The ground-state spin of Mn₅Cr₄ as a ring of 8 with one edge capped

Sites 1, 2, 4, 7 are Cr³⁺ (s = 3/2); sites 3, 5, 6, 8, 9 are Mn²⁺ (s = 5/2). H = Σ J Sᵢ·Sⱼ over 10 bonds (model values, cm⁻¹):
J = 8 on 1–2, 1–9, 2–9
J = 4 on 1–8, 2–3, 3–4, 4–5, 5–6, 6–7, 7–8
Without diagonalizing, which total spin from 1/2 to 37/2 has the least energy E(S)? M is the total Sᶻ.

Bounds are rounded outwards (lower ones down, upper ones up). Differences and the percentage come from the printed bounds.

Lieb–Mattis fails on the loop 1–2–9–1, with its 3 antiferromagnetic bonds. A best collinear state turns 2, 4, 6, 8 down and frustrates 1–9, for an energy −193 + 2×30 = −133 and |M| = 5/2.

S(A) sums the spins on the sites A, and a ⊗ b → c gives the sizes of two spins and of their sum. In a coupled state Sᵢ acts as gᵢS(A) (projection theorem), with g = 1 at first. Joining A to B adds the energy K times the product S(A)·S(B), where K = Σ J gᵢgⱼ over the bonds between them:
  Align S(6,8) to 5: g = 1/2.
  S(6,8) with S₇, 5 ⊗ 3/2 → 7/2: product (15.75 − 30 − 3.75)/2 = −9, K = 2×4×(1/2) = 4, energy −36; g scales by (30 − 9)/15.75 = 4/3 and −1/3.
  S₄ with S(6,7,8), 3/2 ⊗ 7/2 → 5: product (30 − 3.75 − 15.75)/2 = 5.25, K = 0, energy 0; g scales by (3.75 + 5.25)/30 = 3/10 and 7/10.
  S₁ with S₉, 3/2 ⊗ 5/2 → 2: product (6 − 3.75 − 8.75)/2 = −3.25, K = 8, energy −26; g scales by (3.75 − 3.25)/6 = 1/12 and 11/12.
  S(4,6,7,8) with S₅, 5 ⊗ 5/2 → 5/2: product (8.75 − 30 − 8.75)/2 = −15, K = 4×(3/10) + 4×(7/15) = 46/15, energy −46; g scales by (30 − 15)/8.75 = 12/7 and −5/7.
  S(1,9) with S₃, 2 ⊗ 5/2 → 9/2: product (24.75 − 6 − 8.75)/2 = 5, K = 0, energy 0; g scales by (6 + 5)/24.75 = 4/9 and 5/9.
  S(1,3,9) with S₂, 9/2 ⊗ 3/2 → 3: product (12 − 24.75 − 3.75)/2 = −8.25, K = 8×(1/27) + 4×(5/9) + 8×(11/27) = 52/9, energy −143/3; g scales by (24.75 − 8.25)/12 = 11/8 and −3/8.
  S(1,2,3,9) with S(4…8), 3 ⊗ 5/2 → 1/2: product (0.75 − 12 − 8.75)/2 = −10, K = 4×(11/216)×(4/5) + 4×(18/35)×(55/72) = 1639/945, energy −3278/189.
So min E ≤ −36 − 26 − 46 − 143/3 − 3278/189 < −173.01, with S = 1/2. A matrix-product state certifies E(5/2) ≤ −188.11. Any sector with a lower bound above that is out.

Split H − 20M into solvable pieces, whose minima add up to a lower bound. M′ is a piece's own M:
  4 S₁·S₈ − 8M′ is least at 3/2 ⊗ 5/2 → 1: 4×(−5.25) − 8×1 = −29; likewise S₂·S₃
  4 S₃·S₄ − 12M′ is least at 5/2 ⊗ 3/2 → 2: 4×(−3.25) − 12×2 = −37; likewise S₇·S₈
  4 S₄·S₅ − 8M′ is least at 3/2 ⊗ 5/2 → 1: 4×(−5.25) − 8×1 = −29; likewise S₆·S₇
  4 S₅·S₆ − 12M′ is least at 5/2 ⊗ 5/2 → 2: 4×(−5.75) − 12×2 = −47
  4 S(1,2,9)² − 12M′ is least at spin 1/2: 4×0.75 − 12×(1/2) = −3
The pieces' fields total 12 + 8 = 20 on 1…8; 12 on 9. The field missing on single spins costs at most 8×(5/2) = 20. Subtract the squares' s(s+1) terms, 65. The sum is −2×29 − 2×37 − 2×29 − 47 − 3 − 20 − 65 = −325, so at M = S, E(S) ≥ −325 + 20S. That reaches −188.11 at S ≈ 6.84, and excludes S ≥ 15/2.

A moment bound minimizes ⟨H⟩ requiring only ⟨O†O⟩ ≥ 0 for spin polynomials O of a given degree (at degree 3, scalars and vectors on connected sites), and that S² acts as S(S+1) in the moments used. Optimality adds two facts about a sector's lowest state: ⟨[H, Sᵢ·Sⱼ×Sₖ]⟩ = 0, and ⟨[O, [H, O]]⟩ ≥ 0 for O = Σ c Sᵢ·Sⱼ. Certified bounds on E(S) (costs are for S = 5/2), with a dash where one wasn't run:
S | multiplets | degree 1 (20 moments, <0.1 s) ≥ | degree 2 (366, 0.2 s) ≥ | + optimality (366, 0.5 s) ≥ | + degree 3 (934, 1 s) ≥ | trial ≤
1/2 | 8030 | −230.49 | −187.51 | – | – | −173.01
3/2 | 15,024 | −232.86 | −189.89 | −189.53 | −188.30 | −187.81
5/2 | 20,156 | −233.13 | −190.43 | −190.01 | −188.61 | −188.11
7/2 | 22,960 | −231.20 | −188.62 | −188.15 | −186.56 | −186.00
9/2 | 23,395 | −226.88 | −183.99 | – | – | –
11/2 | 21,800 | −220.01 | −176.22 | – | – | –
13/2 | 18,774 | −210.50 | −165.43 | – | – | –
The spins not listed are already excluded.

Degree 1 removes none; degree 2 removes S = 1/2, 9/2, 11/2 and 13/2; optimality removes none; degree 3 removes S = 7/2. E(5/2) is enclosed to 0.5 cm⁻¹ (0.27% of 188.11). The bounds don't decide between S = 3/2 and 5/2. The trial energy for S = 3/2 is 0.3 cm⁻¹ above that for 5/2, and E(3/2) is enclosed to 0.49.

Uncertified mean ⟨Sᶻᵢ⟩ at M = S = 5/2 in the last relaxation (trial state in brackets): −0.78 (−0.78) on {1,2}, 1.28 (1.29) on {3,8}, −0.39 (−0.39) on {4,7}, 0.18 (0.18) on {5,6}, 1.91 (1.90) on {9}. Over all sites they add up to M, apart from rounding.